A band-filling lower bound for the infinite-U Hubbard model on the square lattice with diagonal bonds at n = 3/4

Spin-½ electrons move on an infinite two-dimensional lattice, and the operators c are projected so that no site is doubly occupied. The bond vectors, in the lattice basis, are of two types:
  α (sides): (1,0), (0,1), with t = 1
  β (diagonals): (1,1), (1,−1), with t = −0.5
Each site has eight bonds.

  H = −Σ_bonds t T_ij,

with T_ij = Σ_σ (c†_iσ c_jσ + h.c.) and n_i = n_i↑ + n_i↓. There are n = 3/4 electrons per site, and e is the ground-state energy per site. How well does Pauli's principle for the projected operators bound e?

Bounds are rounded outwards (lower ones down, upper ones up), and a tiny safety margin can shift even round values. Gaps and percentages come from the printed numbers.

All sites are equivalent, so a ground state averaged over lattice symmetries and spin rotations has ⟨n_iσ⟩ = 3/8. The projected operators obey {c_iσ, c†_jσ} = δ_ij (1 − n_i,−σ), so a level ε of the hopping matrix holds at most 5/8 of an electron of each spin. For any μ,
  e ≥ 0.75μ + 2 avg f(ε), with f = min(0, τ) and τ = (5/8)(ε − μ),
where avg is the mean over the levels.

The band is ε = −2 cos k₁ − 2 cos k₂ + cos(k₁ + k₂) + cos(k₁ − k₂). Let w sum the products of t over the walks of j steps from the origin to each site. By j:
    1: 1 on (−1,0), (0,−1), (0,1), (1,0); −0.5 on (−1,−1), (−1,1), (1,−1), (1,1). Σw² = 5.
    2: 5 on (0,0); 2 on 4 sites; −2 on 4 sites; 1.5 on 4 sites; −1 on 8 sites; 0.25 on 4 sites. Σw² = 74.25.
    3: 13.5 on 4 sites; −12 on (0,0); −10.125 on 4 sites; −6 on 4 sites; 5.25 on 8 sites; −3 on 4 sites; 2.5 on 4 sites; −1.875 on 8 sites; 0.75 on 8 sites; −0.125 on 4 sites. Σw² = 1741.25.
    4: 74.25 on (0,0); −57 on 4 sites; 51 on 4 sites; 38.5 on 4 sites; −32 on 8 sites; 19 on 4 sites; −15 on 4 sites; 13 on 8 sites; −8 on 8 sites; 4.375 on 4 sites; −3.5 on 8 sites; 3 on 4 sites; 1.75 on 8 sites; −0.5 on 8 sites; 0.0625 on 4 sites. Σw² ≈ 47479.
The moment M_j = avg ε^j is (−1)^j w at the start, and M_2j = Σw². These and longer walks give M_1 = 0, M_2 = 5, M_3 = 12, M_4 = 74.25, M_5 = 330, M_6 = 1741.25, M_7 = 8925 and M_8 ≈ 47479. Numbers marked ≈ are rounded from exact fractions, which the later steps use.

A site's |t| add up to 6, so x = ε/6 lies in [−1, 1], and any polynomial p(x) ≤ f there gives a bound. It suffices that p ≤ 0 and p ≤ τ, which exact root isolation confirms. The mean of x^j is M_j/6^j, shown rounded where it is long.
  μ = 0.4: τ = 0.625ε − 0.25, p = −2.477x² + 2.205x − 0.491, and 0.3 + 2(−0.491 − 2.477 × 5/36) gives e ≥ −1.3701.
  μ = −0.6: τ = 0.625ε + 0.375, p = −2.048x⁴ + 4.367x³ − 3.136x² + 0.861x − 0.08, and −0.45 + 2(−0.08 − 3.136 × 5/36 + 4.367 × 1/18 − 2.048 × 11/192) gives e ≥ −1.2306.
  μ = −0.5: τ = 0.625ε + 0.3125, p = 1.963x⁶ − 3.795x⁵ − 0.051x⁴ + 4.528x³ − 3.538x² + 0.986x − 0.094, and −0.375 + 2(−0.094 − 3.538 × 5/36 + 4.528 × 1/18 − 0.051 × 11/192 − 3.795 × 55/1296 + 1.963 × 0.037321) gives e ≥ −1.2241.
For the last, with each entry rounded from its exact value:
ε | τ | f | p
−6 | −3.438 | −3.438 | −3.439
−4.5 | −2.500 | −2.500 | −3.500
−3 | −1.563 | −1.563 | −1.891
−1.5 | −0.625 | −0.625 | −0.628
0 | 0.313 | 0 | −0.094
1.5 | 1.250 | 0 | −0.001
3 | 2.188 | 0 | −0.011
4.5 | 3.125 | 0 | −0.002
6 | 4.063 | 0 | −0.001

Upper bounds come from trial states. Uncorrelated sites, filled at random, have energy 0. A Fermi sea with one fixed spin direction on each site (a net spin of 0.38 per site) gives e ≤ −0.8533. Separate strips holding 13/16 of the bonds, in matrix-product states of bond dimension 50, give e ≤ −0.7813. A gap is the distance from a lower bound to −0.8533, relative to the energy 0.8533 gained over the uncorrelated sites.

Higher degrees use longer walks:
highest degree allowed | μ | lower bound | gap | seconds
2 | 0.4 | −1.3701 | 61% | 0.1
4 | −0.6 | −1.2306 | 44% | <0.1
6 | −0.5 | −1.2241 | 43% | <0.1
8 | −0.14 | −1.1851 | 39% | 0.1
12 | −0.32 | −1.1711 | 37% | 0.2
16 | −0.31 | −1.1681 | 37% | 0.4
24 | −0.26 | −1.1611 | 36% | 1

Without the projection, the degree-24 bound on the free band is −1.4151, a gap of 66%. The table's last row closes 45% of that.

Anderson's bound instead spreads one cell of H − μN over equivalent terms of an operator h on the sites 00 01 02 10 11 12, numbered from 1, and takes its lowest level over all particle numbers. Sites are named by position, so 10 is the site at (1,0). The best weights, at μ = 0.97, round to
  h = −1.64(T_12 + T_23 + T_45 + T_56)/4 − 0.12(T_14 + T_36)/2 − 0.24 T_25 + (T_15 + T_24 + T_26 + T_35)/4 − 0.24(n_1 + n_3 + n_4 + n_6)/4 − 0.73(n_2 + n_5)/2.
With 0, 1, 2, … electrons the lowest levels are about 0.00, −1.00, −1.78, −1.842, −1.843, −1.843, −0.97. The proved minimum gives e ≥ −1.8430 + 0.97 × 0.75 = −1.1155. A separate certificate, not shown, has less rounded coefficients, and its own minimum over all particle numbers gives −1.1153.
Below, n varies, and new upper bounds are from mean-field states.
n | no projection | degree 24 | cluster | upper bound
1/8 | −0.2592 | −0.2586 | −0.2501 | −0.2489
1/4 | −0.5061 | −0.5034 | −0.5001 | −0.4885
1/2 | −0.9833 | −0.9611 | −1.0001 | −0.8601
3/4 | −1.4151 | −1.1611 | −1.1153 | −0.8533
7/8 | −1.5890 | −0.9169 | −0.7501 | −0.5718
The cluster beats the degree-24 bound at n = 1/8, 1/4, 3/4 and 7/8.

Result: −1.1153 ≤ e ≤ −0.8533, a gap of 31%. The lower bound comes from the separate certificate for the cluster.